Matching powers in a factorization for a four-term power-law potential in two dimensions

A particle in two dimensions has H = −∇² + V with V = 9r⁴ + 3r² − 9r − 1/(2r) (ħ²/2m = 1). E₀ is its lowest energy. Choose the factorization so as to cancel as much of V as possible. Does it give E₀ exactly?

Bounds are rounded outwards (lower ones down, upper ones up). Percentages come from the rounded numbers as printed.

The ground state has no node, so work among radial states. Here ∇²ψ = ψ″ + ψ′/r, with weight r.

For real W(r), integrating ‖ψ′ + Wψ‖² by parts gives H = A†A + U, with A = d/dr + W and U = V + div W − W², where div W = W′ + W/r (it is enough to treat ψ that vanish near r = 0). As A†A ≥ 0, E₀ ≥ inf U, and a number lies under U if the difference can be written with no negative term. Take W = ar² + br + k, and cancel the coefficients in U of
  r⁴: 9 − a² = 0, take a = 3
  r³: −2ab = −6b = 0, so b = 0
  r²: −2ak − b² + 3 = 3 − 6k = 0, so k = 1/2

With W = 3r² + 1/2,
  div W = 9r + 1/(2r) and W² = 9r⁴ + 3r² + 1/4
  U = −1/4
is constant. A annihilates χ = exp(−∫W), and χ = e^(−r³ − r/2) has finite energy. So E₀ = −1/4 exactly.

For comparison: the state ψ = e^(−a²r²/2) has ⟨rⁿ⁺²⟩/⟨rⁿ⟩ = (n + 2)/(2a²) and ⟨r⟩ = √π/(2a), and kinetic energy a². So ⟨H⟩ = a² + 18/a⁴ + 3/a² − 9√π/(2a) − √π·a/2, which has a minimum near a = 1.77, and a = 7/4 gives E₀ ≤ 49/16 + 4608/2401 + 48/49 − 18√π/7 − 7√π/8 < −0.147. That is too high by 3.3% of the kinetic energy (3.08).